Zero-point energy of ¹³⁸Ba³²S⁺ from local energies

The ²Π state of ¹³⁸Ba³²S⁺, not rotating and with electron spin ignored, is modelled in cm⁻¹ on the whole line by

H = −0.7859 d²/dx² + V, V = 29550y² + 100y³ + 700y⁴, y = 1 − e⁻ˣ < 1.

Here x = 1.1(r − 2.737) for a bond length r in Å, and the reduced mass 25.955 u gives the kinetic coefficient K = 0.7859. V was fitted to CCSD(T)/def2-TZVPP energies from 2.47 to 3.12 Å (rms error 0.7 cm⁻¹ about its unrounded minimum) and made to keep a single well outside that range; the rounded numbers define H.

Enclose the lowest eigenvalue E₀, and test the spectroscopic formulas for ¹³⁸Ba³²S⁺ against it. All claims are about this model, not about experiment.

Bounds, including any figure marked "at least", are rounded outwards (lower ones down, upper ones up). Slacks and percentages come from the printed numbers.

Expanding, V = 29550(x² − 0.9966x³ + 0.6019x⁴ + …). Perturbation theory then gives levels Y₀₀ + ωₑ(v + ½) − ωₑxₑ(v + ½)², with ωₑ = 2√(0.7859·29550) = 304.7841531, ωₑxₑ = 0.7540022 and Dunham's constant Y₀₀ = 0.0066469.

A Morse curve D(y − η)² has levels (2v + 1)√(KD)(1 − η) − K(v + ½)². With D = 29550 and η = −5×10⁻⁶, V minus that curve is about −7.388×10⁻⁷ − 0.2955y + 100y³ + 700y⁴, which is at least −0.006 (lowest at y = 0.028). So

E₀ ≥ √(0.7859·29550)·1.000005 − 0.7859/4 − 0.006 ≥ 152.190.

For A = d/dx + W(y), H = K A†A + U with U = V − KW² + K(1 − y)dW/dy, so E₀ ≥ min U. A linear W repeats the Morse comparison. A term wy² in W would cancel the 100y³ at w ≈ 0.328, and keeps U bounded below for |w| < √(700/0.7859) = 29.8. Take

W = −0.49831 + 193.92y + 0.33y²,
U ≈ 152.20658 + 0.003576y − 4.003y² − 0.5851y³ + 699.9y⁴.

U has minima 152.20075 at y = −0.053 and 152.20096 at y = 0.054, so E₀ ≥ 152.2007. That removes 53% of the Morse bound's slack. It is still 0.0095 under the best upper bound below, 152.2101965. In an uncertified grid solution the discarded K⟨A†A⟩ accounts for under 10⁻⁵ cm⁻¹, and the rest is the mean of U above the bound.

From above, take φ = exp(−193.5x − 194e⁻ˣ). Integrating by parts, 388⟨yⁿ⁺¹⟩ = (1 − n)⟨yⁿ⟩ + n⟨yⁿ⁻¹⟩, so ⟨y⟩ = 0.002577, ⟨y²⟩ = 0.00257731959, ⟨y³⟩ = 6.643×10⁻⁶ and ⟨y⁴⟩ = 1.98935×10⁻⁵. The kinetic energy is 0.7859·193.5/2, and

E₀ ≤ ⟨H⟩ ≈ 76.0358250 + 76.1597938 + 0.0006643 + 0.0139254, at most 152.210209.

The local energy Hφ/φ ≈ 152.268 − 28.13y² + 100y³ + 700y⁴ has variance σ² = 0.0069714. Also V ≥ 29500y², which puts E₁ above 455. Temple's inequality, E₀ ≥ ⟨H⟩ − σ²/(E₁ − ⟨H⟩), then lowers ⟨H⟩ by 0.0069714/(455 − 152.210209) ≈ 0.0000230, to E₀ ≥ 152.210185.

Now multiply φ by a polynomial F(y). Any positive ψ gives Barta's bound E₀ ≥ min Hψ/ψ, which is the factorization with W = −ψ′/ψ; a linear program chooses F for it. Temple's bound uses the F of lowest energy (Ritz's). Each slack is the distance below 152.2101965, relative to the anharmonic shift |E₀ − ωₑ/2| = 0.182.

degree ≤ | Barta | slack | Temple | slack | Ritz (upper) | time
0 | 151.46 | 412% | 152.210185 | 0.0063% | 152.210209 | 100 ms
2 | 152.195 | 8.3% | 152.2101941 | 0.0013% | 152.2101975 | 400 ms
4 | 152.199 | 6.2% | 152.2101964 | 5.5×10⁻⁵% | 152.2101965 | 500 ms
6 | 152.21008 | 0.064% | 152.2101964 | 5.5×10⁻⁵% | 152.2101965 | 800 ms
8 | 152.2101938 | 0.0015% | 152.2101964 | 5.5×10⁻⁵% | 152.2101965 | 1.4 s

Barta's certificate for degree ≤ 6 is F = 1 − 0.0016292y + 0.036925y² − 0.08095y³ − 0.6358y⁴ − 0.483y⁵ + 0.165y⁶. Its local energy dips to 152.210082 at y = −0.098, 152.210083 at y = −0.007 and 152.210083 at y = 0.080, while φ has an rms width of 0.051 in y. Sturm's theorem shows that neither F nor (H − 152.21008)(Fφ)/φ has a root with y ≤ 1.

Barta's bound passes Temple's for φ alone at degree 8. For ¹³⁸Ba³²S⁺ the best enclosure is 152.2101964 ≤ E₀ ≤ 152.2101965 cm⁻¹. Hence ωₑ/2 = 152.392 is too high by at least 0.18, ωₑ/2 − ωₑxₑ/4 = 152.20358 is too low by at least 0.0066 and ωₑ/2 − ωₑxₑ/4 + Y₀₀ = 152.2102229 is too high by at least 2.6×10⁻⁵.

Gaps and ratios use the printed bounds unless stated. Intermediate decimals and uncertified values are each rounded from full precision, but the tested formulas use the printed constants. The final lower bound is the table's at degree 4, and the worked certificates are lower rungs.